H₅⁴⁺ as an irregular planar cluster, lowest π state: a two-sided bound from Temple's inequality, with the next level bounded by Sturmians

An electron moves around these fixed nuclei, with positions (x, y, z) in bohr:
  1: charge 1 at (0.3, −1.9, 0)
  2: charge 1 at (0.6, 0.7, 0)
  3: charge 1 at (−1.9, 1.4, 0)
  4: charge 1 at (2.7, 0.6, 0)
  5: charge 1 at (−1.7, −0.7, 0)
E is the lowest level that is odd in z. In atomic units, without the constant repulsion between the nuclei, H = −∇²/2 + V, where V is the sum over the nuclei of −(charge)/(distance from the nucleus). The lowest such state is χ = z times a positive function, as it has no nodes beyond those that its symmetry forces. Since ∇²χ = 0, ∇²(χf) = χΔf, where Δf = ∇²f + 2∇χ·∇f/χ.
A variational calculation with many Gaussians gives E ≈ −1.3670 (computed). It guides the search, but the proof does not rely on it. The task is to bound E from both sides, without a basis set. Proved bounds are rounded outwards at each step, and the window comes from the printed bounds.

Let E₁ be the next level among states that are odd in z, as the lowest one is. On these states (H − E)(H − E₁) ≥ 0, as no level lies between. For a trial state with mean ⟨H⟩ < E₁ and variance σ² = ⟨H²⟩ − ⟨H⟩², that gives
  ⟨H⟩ − σ²/(E₁ − ⟨H⟩) ≤ E ≤ ⟨H⟩ (Temple's inequality).
E₁ may be replaced by a proved lower bound that is still above ⟨H⟩, but not by a variational estimate, which is too high. So first bound E₁ from below.

Let T = (k² − ∇²)/2. By the Birman–Schwinger principle, H has as many levels below −k²/2 as −kT⁻¹V has eigenvalues above k. For one nucleus of charge Z, that operator's eigenvalues are Z/n, and its eigenfunctions are the Sturmians of shell n, which are hydrogen-like orbitals that all have the exponent k. Keep the shells n ≤ N on each nucleus, and raise its other eigenvalues to Z/(N + 1). In the inner product ⟨f|T|g⟩, that gives
  −kT⁻¹V ≤ C + F,
where the number C is the sum of Z/(N + 1) over the nuclei, and F is the sum of Z(1/n − 1/(N + 1)) times the projection on each shell that is kept. F has finite rank, so its eigenvalues are those of a small matrix of the Sturmians' overlaps. These are polynomials times exponentials, such as (1 + kR) exp(−kR) for two 1s Sturmians a distance R apart. If C plus F's second largest eigenvalue on these states is at most k, then E₁ ≥ −k²/2. Here are the smallest such k, rounded up, as shells are added:
  N | size of the matrix | C | k | F's two largest eigenvalues | −k²/2, rounded down
  2 | 5 | 1.667 | 1.86 | 0.231, 0.184 | −1.730
  3 | 20 | 1.250 | 1.59 | 0.490, 0.335 | −1.265
At k = 1.59, the condition was verified in interval arithmetic, which proves E₁ ≥ −1.265.

Terms that are alike share a coefficient, and are written as sums:
  Σ is over all the nuclei
  Σ_B is over nucleus 2
  Σ_C is over nucleus 3
  Σ_K is over the pair (2, 4), 2.1 apart
  Σ_L is over the pair (3, 5), 2.1 apart
  Σ_M is over the pair (1, 5), 2.3 apart
  Σ_N is over the pair (1, 2), 2.6 apart
  Σ_O is over the pair (2, 3), 2.6 apart
  Σ_P is over the pair (2, 5), 2.7 apart
  Σ_T is over the triple (2, 3, 5)
  Σ_U is over the triple (1, 2, 5)
Inside a sum, a, b and d are the electron's distances from the first, second and third nucleus. So |∇a| = 1 and Δa = 4/a, and c = ∇a·∇b is the cosine of the angle between the directions to the two nuclei. Also r² = x² + y² + z².

Now take ψ = χP, with P a combination of Slater-like functions, so that Hψ = χ(VP − ΔP/2). The variance is the mean square of Hψ/ψ − ⟨H⟩, the deviation of the local energy. The tables of regions show where that is large, but do not steer the search. Each round scans a fixed list of functions, with exponents and constants sized from the variational calculation, skipping any that are nearly combinations of those in use. Of the candidates that do not raise ⟨H⟩ too far, it keeps the one that gives the least σ². The others shown are sampled afterwards, favouring a low σ² or ⟨H⟩ but leaving out near-ties with the one kept. These rounds are only computed, and the last state is then treated rigorously.

Using the computed E, draw an exponent at random near 0.9√(−2E), and round it. Start with equal orbitals on all the nuclei, P = Σ(exp(−1.6a)).
Then ⟨H⟩ ≈ −1.168 and σ² ≈ 0.55. As ⟨H⟩ is above −1.265, this gives no lower bound yet.

Round 1. The variance comes from these regions:
  region | probability | share of σ² | mean deviation there
  within 1 of nucleus 1 | 3% | 17% | 1.3
  within 1 of nucleus 2 | 4% | 11% | 0.8
  within 1 of nucleus 3 | 3% | 17% | 1.3
  within 1 of nucleus 4 | 3% | 20% | 1.5
  within 1 of nucleus 5 | 4% | 13% | 0.9
  in between | 80% | 21% | −0.22
  over 3 from every nucleus | 3% | 1% | −0.39
Some of the candidates have these Laplacians:
  f = Σ_P(exp(−1.28a − 0.32b)), Δf = Σ_P((−5.12/a − 1.28/b + 0.1024(17 + 8c)) exp(−1.28a − 0.32b)).
  f = Σ_O(ab exp(−1.5a − 1.5b)), Δf = Σ_O((4a/b + 4b/a − 9a − 9b + 2c + 4.5ab − 3ac − 3bc + 4.5abc) exp(−1.5a − 1.5b)).
  f = exp(−1.6√(10 + r²)), Δf = (2.56r²/(10 + r²) + 1.6r²/((10 + r²)√(10 + r²)) − 8/√(10 + r²)) exp(−1.6√(10 + r²)).
  f = Σ_P((a + b)² exp(−0.8a − 0.8b)), Δf = Σ_P((8(a + b)/a − 3.2(a + b)²/a + 8(a + b)/b − 3.2(a + b)²/b + 4(1 + c) − 6.4(1 + c)(a + b) + 1.28(1 + c)(a + b)²) exp(−0.8a − 0.8b)).
With the coefficients that minimize σ² for each of the 90 candidates, the results include:
  function | its coefficient | ⟨H⟩ | σ²
  Σ_P(exp(−1.28a − 0.32b)) | 9.2 | −1.2473 | 0.307
  Σ_U((a + b + d) exp(−0.54a − 0.54b − 0.54d)) | 11 | −1.3393 | 0.0134
  Σ_O(ab exp(−1.5a − 1.5b)) | 33 | −1.1862 | 0.247
  exp(−1.6√(10 + r²)) | 300 | −1.3550 | 0.0146
  Σ_P((a + b)² exp(−0.8a − 0.8b)) | 1.3 | −1.3206 | 0.0350
Keep Σ_U((a + b + d) exp(−0.54a − 0.54b − 0.54d)). Rounded, P = Σ(exp(−1.6a)) + 10 Σ_U((a + b + d) exp(−0.54a − 0.54b − 0.54d)).
Then ⟨H⟩ ≈ −1.340 and σ² ≈ 0.013. Temple's correction is about 0.013/0.075 ≈ 0.17.

Round 2. The variance comes from these regions:
  region | probability | share of σ² | mean deviation there
  within 1 of nucleus 1 | 2% | 3% | 0.12
  within 1 of nucleus 2 | 2% | 3% | −0.13
  within 1 of nucleus 3 | under 0.5% | 4% | −0.29
  within 1 of nucleus 4 | under 0.5% | 3% | within ±0.05
  within 1 of nucleus 5 | 2% | 1% | −0.01
  in between | 85% | 84% | within ±0.005
  over 3 from every nucleus | 9% | 2% | 0.03
Some of the candidates have these Laplacians:
  f = Σ_L(ab exp(−2a − 2b)), Δf = Σ_L((4a/b + 4b/a − 12a − 12b + 2c + 8ab − 4ac − 4bc + 8abc) exp(−2a − 2b)).
  f = Σ_C(a exp(−1.6a)), Δf = Σ_C((4/a − 9.6 + 2.56a) exp(−1.6a)).
  f = Σ_O((a + b) exp(−0.8a − 0.8b)), Δf = Σ_O((4/a − 3.2(a + b)/a + 4/b − 3.2(a + b)/b − 3.2(1 + c) + 1.28(1 + c)(a + b)) exp(−0.8a − 0.8b)).
With the coefficients that minimize σ² for each of the 89 candidates, the results include:
  function | its coefficient | ⟨H⟩ | σ²
  Σ_L(ab exp(−2a − 2b)) | 33 | −1.3409 | 0.0122
  Σ_C(a exp(−1.6a)) | 1.6 | −1.3446 | 0.0120
  Σ_T((a + b + d) exp(−0.54a − 0.54b − 0.54d)) | 5.3 | −1.3541 | 0.00658
  Σ_O((a + b) exp(−0.8a − 0.8b)) | 4.9 | −1.3567 | 0.00789
Keep Σ_T((a + b + d) exp(−0.54a − 0.54b − 0.54d)). Rounded, P = Σ(exp(−1.6a)) + 8 Σ_U((a + b + d) exp(−0.54a − 0.54b − 0.54d)) + 5 Σ_T((a + b + d) exp(−0.54a − 0.54b − 0.54d)).
Then ⟨H⟩ ≈ −1.354 and σ² ≈ 0.0066. Temple's correction is about 0.0066/0.089 ≈ 0.074.

Round 3. The variance comes from these regions:
  region | probability | share of σ² | mean deviation there
  within 1 of nucleus 1 | 1% | 1% | 0.01
  within 1 of nucleus 2 | 2% | 7% | −0.15
  within 1 of nucleus 3 | 1% | 2% | −0.05
  within 1 of nucleus 4 | under 0.5% | 4% | −0.05
  within 1 of nucleus 5 | 2% | 2% | −0.03
  in between | 84% | 80% | within ±0.005
  over 3 from every nucleus | 10% | 4% | 0.04
Some of the candidates have these Laplacians:
  f = Σ_M((a + b) exp(−0.8a − 0.8b)), Δf = Σ_M((4/a − 3.2(a + b)/a + 4/b − 3.2(a + b)/b − 3.2(1 + c) + 1.28(1 + c)(a + b)) exp(−0.8a − 0.8b)).
  f = x exp(−1.6√(10 + r²))/(10 + r²), Δf = (−11.2x/((10 + r²)√(10 + r²)) − 14x/(10 + r²)² + 2.56r²x/(10 + r²)² + 8r²x/((10 + r²)²√(10 + r²)) + 8r²x/(10 + r²)³) exp(−1.6√(10 + r²)).
  f = Σ_P((a − b) exp(−1.6a)), Δf = Σ_P((4/a − 4/b − 9.6 + 6.4b/a + 2.56a − 2.56b + 3.2c) exp(−1.6a)).
  f = Σ_N(exp(−1.5a − 1.5b)), Δf = Σ_N((−6/a − 6/b + 4.5 + 4.5c) exp(−1.5a − 1.5b)).
With the coefficients that minimize σ² for each of the 88 candidates, the results include:
  function | its coefficient | ⟨H⟩ | σ²
  Σ_M((a + b) exp(−0.8a − 0.8b)) | −3.3 | −1.3600 | 0.00516
  x exp(−1.6√(10 + r²))/(10 + r²) | 1300 | −1.3608 | 0.00478
  Σ_P((a − b) exp(−1.6a)) | −0.18 | −1.3546 | 0.00646
  Σ_N(exp(−1.5a − 1.5b)) | 16 | −1.3545 | 0.00627
Keep x exp(−1.6√(10 + r²))/(10 + r²). Rounded, P = Σ(exp(−1.6a)) + 8 Σ_U((a + b + d) exp(−0.54a − 0.54b − 0.54d)) + 7 Σ_T((a + b + d) exp(−0.54a − 0.54b − 0.54d)) + 1300x exp(−1.6√(10 + r²))/(10 + r²).
Then ⟨H⟩ ≈ −1.361 and σ² ≈ 0.0048. Temple's correction is about 0.0048/0.096 ≈ 0.050.

Round 4. The variance comes from these regions:
  region | probability | share of σ² | mean deviation there
  within 1 of nucleus 1 | 1% | 2% | −0.04
  within 1 of nucleus 2 | 2% | 7% | −0.13
  within 1 of nucleus 3 | 1% | 3% | −0.01
  within 1 of nucleus 4 | under 0.5% | 4% | −0.18
  within 1 of nucleus 5 | 2% | 3% | −0.03
  in between | 84% | 76% | within ±0.005
  over 3 from every nucleus | 10% | 5% | 0.04
Some of the candidates have these Laplacians:
  f = Σ_L(exp(−1.6a)/(5 + b)), Δf = Σ_L((−6.4/(a(5 + b)) + 2.56/(5 + b) − 4/(b(5 + b)²) + 3.2c/(5 + b)² + 2/(5 + b)³) exp(−1.6a)).
  f = Σ_P(exp(−0.8a − 0.8b)/(a + b)), Δf = Σ_P((−3.2/(a(a + b)) − 3.2/(b(a + b)) + 1.28(1 + c)/(a + b) − 4/(a(a + b)²) − 4/(b(a + b)²) + 3.2(1 + c)/(a + b)² + 4(1 + c)/(a + b)³) exp(−0.8a − 0.8b)).
  f = x exp(−3√(5 + r²)), Δf = (9r²x/(5 + r²) + 3r²x/((5 + r²)√(5 + r²)) − 21x/√(5 + r²)) exp(−3√(5 + r²)).
  f = Σ_P(ab exp(−1.5a − 1.5b)), Δf = Σ_P((4a/b + 4b/a − 9a − 9b + 2c + 4.5ab − 3ac − 3bc + 4.5abc) exp(−1.5a − 1.5b)).
With the coefficients that minimize σ² for each of the 87 candidates, the results include:
  function | its coefficient | ⟨H⟩ | σ²
  Σ_P((a − b) exp(−1.6a)) | −0.18 | −1.3610 | 0.00467
  Σ_L(ab exp(−2a − 2b)) | 19 | −1.3607 | 0.00452
  Σ_L(exp(−1.6a)/(5 + b)) | −2.3 | −1.3611 | 0.00472
  Σ_P(exp(−0.8a − 0.8b)/(a + b)) | 22 | −1.3627 | 0.00350
  x exp(−3√(5 + r²)) | −510 | −1.3619 | 0.00428
  Σ_P(ab exp(−1.5a − 1.5b)) | 26 | −1.3641 | 0.00292
Keep Σ_P(ab exp(−1.5a − 1.5b)). Rounded, P = Σ(exp(−1.6a)) + 6 Σ_U((a + b + d) exp(−0.54a − 0.54b − 0.54d)) + 5 Σ_T((a + b + d) exp(−0.54a − 0.54b − 0.54d)) + 1400x exp(−1.6√(10 + r²))/(10 + r²) + 26 Σ_P(ab exp(−1.5a − 1.5b)).
Then ⟨H⟩ ≈ −1.364 and σ² ≈ 0.0030. Temple's correction is about 0.0030/0.099 ≈ 0.030.

Round 5. The variance comes from these regions:
  region | probability | share of σ² | mean deviation there
  within 1 of nucleus 1 | 1% | 4% | −0.01
  within 1 of nucleus 2 | 2% | 12% | −0.08
  within 1 of nucleus 3 | 1% | 7% | 0.02
  within 1 of nucleus 4 | under 0.5% | 8% | −0.08
  within 1 of nucleus 5 | 2% | 4% | 0.01
  in between | 85% | 61% | −0.001
  over 3 from every nucleus | 9% | 4% | 0.027
Some of the candidates have these Laplacians:
  f = Σ_K((a² − b²) exp(−4a)), Δf = Σ_K((−32a + 16b²/a + 16a² − 16b² + 16bc) exp(−4a)).
  f = Σ_K(ab exp(−1.5a − 1.5b)), Δf = Σ_K((4a/b + 4b/a − 9a − 9b + 2c + 4.5ab − 3ac − 3bc + 4.5abc) exp(−1.5a − 1.5b)).
  f = Σ_K(exp(−0.8a − 0.8b)), Δf = Σ_K((−3.2/a − 3.2/b + 1.28(1 + c)) exp(−0.8a − 0.8b)).
  f = Σ_O((a + b)² exp(−0.8a − 0.8b)), Δf = Σ_O((8(a + b)/a − 3.2(a + b)²/a + 8(a + b)/b − 3.2(a + b)²/b + 4(1 + c) − 6.4(1 + c)(a + b) + 1.28(1 + c)(a + b)²) exp(−0.8a − 0.8b)).
With the coefficients that minimize σ² for each of the 86 candidates, the results include:
  function | its coefficient | ⟨H⟩ | σ²
  Σ_K((a² − b²) exp(−4a)) | −0.14 | −1.3644 | 0.00270
  Σ_K(ab exp(−1.5a − 1.5b)) | 8.1 | −1.3649 | 0.00230
  Σ_K(exp(−0.8a − 0.8b)) | 5.0 | −1.3657 | 0.00191
  Σ_O((a + b)² exp(−0.8a − 0.8b)) | −0.16 | −1.3640 | 0.00280
Keep Σ_K(exp(−0.8a − 0.8b)). Rounded, P = Σ(exp(−1.6a)) + 7 Σ_U((a + b + d) exp(−0.54a − 0.54b − 0.54d)) + 7 Σ_T((a + b + d) exp(−0.54a − 0.54b − 0.54d)) + 1600x exp(−1.6√(10 + r²))/(10 + r²) + 30 Σ_P(ab exp(−1.5a − 1.5b)) + 5 Σ_K(exp(−0.8a − 0.8b)).
Then ⟨H⟩ ≈ −1.366 and σ² ≈ 0.0019. Temple's correction is about 0.0019/0.10 ≈ 0.019.

Round 6. The variance comes from these regions:
  region | probability | share of σ² | mean deviation there
  within 1 of nucleus 1 | 1% | 7% | −0.08
  within 1 of nucleus 2 | 2% | 9% | −0.04
  within 1 of nucleus 3 | 1% | 6% | −0.01
  within 1 of nucleus 4 | under 0.5% | 15% | 0.18
  within 1 of nucleus 5 | 2% | 8% | −0.02
  in between | 85% | 49% | −0.001
  over 3 from every nucleus | 9% | 6% | 0.026
Some of the candidates have these Laplacians:
  f = Σ_L((b² − a²) exp(−4b)), Δf = Σ_L((16a²/b − 32b − 16a² + 16ac + 16b²) exp(−4b)).
  f = Σ_O(ab exp(−0.8a − 0.8b)), Δf = Σ_O((4a/b + 4b/a − 1.6a(3 + c) − 1.6b(3 + c) + 2c + 1.28ab(1 + c)) exp(−0.8a − 0.8b)).
  f = Σ_L((a + b) exp(−0.8a − 0.8b)), Δf = Σ_L((4/a − 3.2(a + b)/a + 4/b − 3.2(a + b)/b − 3.2(1 + c) + 1.28(1 + c)(a + b)) exp(−0.8a − 0.8b)).
  f = Σ_K(exp(−1.6b)/(5 + a)), Δf = Σ_K((−6.4/(b(5 + a)) + 2.56/(5 + a) − 4/(a(5 + a)²) + 3.2c/(5 + a)² + 2/(5 + a)³) exp(−1.6b)).
  f = Σ_L(exp(−1.6b)/(2 + a)), Δf = Σ_L((−6.4/(b(2 + a)) + 2.56/(2 + a) − 4/(a(2 + a)²) + 3.2c/(2 + a)² + 2/(2 + a)³) exp(−1.6b)).
  f = Σ_M((a + b)² exp(−0.8a − 0.8b)), Δf = Σ_M((8(a + b)/a − 3.2(a + b)²/a + 8(a + b)/b − 3.2(a + b)²/b + 4(1 + c) − 6.4(1 + c)(a + b) + 1.28(1 + c)(a + b)²) exp(−0.8a − 0.8b)).
  f = Σ_L(exp(−1.6a)/(2 + b)), Δf = Σ_L((−6.4/(a(2 + b)) + 2.56/(2 + b) − 4/(b(2 + b)²) + 3.2c/(2 + b)² + 2/(2 + b)³) exp(−1.6a)).
With the coefficients that minimize σ² for each of the 85 candidates, the results include:
  function | its coefficient | ⟨H⟩ | σ²
  Σ_L((b² − a²) exp(−4b)) | −0.10 | −1.3658 | 0.00184
  Σ_O(ab exp(−0.8a − 0.8b)) | −0.84 | −1.3656 | 0.00178
  Σ_L((a + b) exp(−0.8a − 0.8b)) | −1.7 | −1.3662 | 0.00161
  Σ_K(exp(−1.6b)/(5 + a)) | −6.1 | −1.3658 | 0.00155
  Σ_L(exp(−1.6b)/(2 + a)) | 1.7 | −1.3657 | 0.00184
  Σ_M((a + b)² exp(−0.8a − 0.8b)) | −0.36 | −1.3662 | 0.00149
  Σ_L(exp(−1.6a)/(2 + b)) | no gain (meaning under about 1%)
Keep Σ_M((a + b)² exp(−0.8a − 0.8b)). Rounded, P = Σ(exp(−1.6a)) + 10 Σ_U((a + b + d) exp(−0.54a − 0.54b − 0.54d)) + 8 Σ_T((a + b + d) exp(−0.54a − 0.54b − 0.54d)) + 1700x exp(−1.6√(10 + r²))/(10 + r²) + 30 Σ_P(ab exp(−1.5a − 1.5b)) + 6 Σ_K(exp(−0.8a − 0.8b)) − 0.4 Σ_M((a + b)² exp(−0.8a − 0.8b)).
Then ⟨H⟩ ≈ −1.366 and σ² ≈ 0.0015. Temple's correction is about 0.0015/0.10 ≈ 0.015.

Round 7. The variance comes from these regions:
  region | probability | share of σ² | mean deviation there
  within 1 of nucleus 1 | 1% | 4% | −0.04
  within 1 of nucleus 2 | 2% | 10% | −0.03
  within 1 of nucleus 3 | 1% | 7% | −0.05
  within 1 of nucleus 4 | under 0.5% | 14% | 0.15
  within 1 of nucleus 5 | 2% | 7% | within ±0.005
  in between | 86% | 52% | 0.001
  over 3 from every nucleus | 8% | 6% | 0.002
Some of the candidates have these Laplacians:
  f = Σ_M(ab exp(−2a − 2b)), Δf = Σ_M((4a/b + 4b/a − 12a − 12b + 2c + 8ab − 4ac − 4bc + 8abc) exp(−2a − 2b)).
  f = Σ_N(exp(−0.8a − 1.6b)), Δf = Σ_N((−3.2/a − 6.4/b + 3.2 + 2.56c) exp(−0.8a − 1.6b)).
  f = Σ_O(exp(−0.8a − 0.8b)/(a + b)), Δf = Σ_O((−3.2/(a(a + b)) − 3.2/(b(a + b)) + 1.28(1 + c)/(a + b) − 4/(a(a + b)²) − 4/(b(a + b)²) + 3.2(1 + c)/(a + b)² + 4(1 + c)/(a + b)³) exp(−0.8a − 0.8b)).
  f = Σ_B(a exp(−3a)), Δf = Σ_B((4/a − 18 + 9a) exp(−3a)).
With the coefficients that minimize σ² for each of the 84 candidates, the results include:
  function | its coefficient | ⟨H⟩ | σ²
  Σ_M(ab exp(−2a − 2b)) | no gain
  Σ_N(exp(−0.8a − 1.6b)) | 4.0 | −1.36614 | 0.00139
  Σ_L((a + b) exp(−0.8a − 0.8b)) | −1.6 | −1.36638 | 0.00131
  Σ_K(exp(−1.6b)/(5 + a)) | −6.0 | −1.36618 | 0.00123
  Σ_O(exp(−0.8a − 0.8b)/(a + b)) | 13 | −1.36638 | 0.00116
  Σ_B(a exp(−3a)) | no gain
Keep Σ_O(exp(−0.8a − 0.8b)/(a + b)). Rounded, P = Σ(exp(−1.6a)) + 13 Σ_U((a + b + d) exp(−0.54a − 0.54b − 0.54d)) + 10 Σ_T((a + b + d) exp(−0.54a − 0.54b − 0.54d)) + 2000x exp(−1.6√(10 + r²))/(10 + r²) + 30 Σ_P(ab exp(−1.5a − 1.5b)) + 8 Σ_K(exp(−0.8a − 0.8b)) − 0.5 Σ_M((a + b)² exp(−0.8a − 0.8b)) + 13 Σ_O(exp(−0.8a − 0.8b)/(a + b)).
Then ⟨H⟩ ≈ −1.366 and σ² ≈ 0.0012. Temple's correction is about 0.0012/0.10 ≈ 0.012.
One more round still finds a gain, but only seven rounds were planned, so stop here.

For the last state kept, integration with interval arithmetic on boxes, with separate bounds at the nuclei and far away, gives −1.3666 ≤ ⟨H⟩ ≤ −1.3657 and σ² ≤ 0.00122. Temple's correction is at most 0.00122/0.100 ≤ 0.0122, which proves −1.3788 ≤ E ≤ −1.3657, a window of 0.013.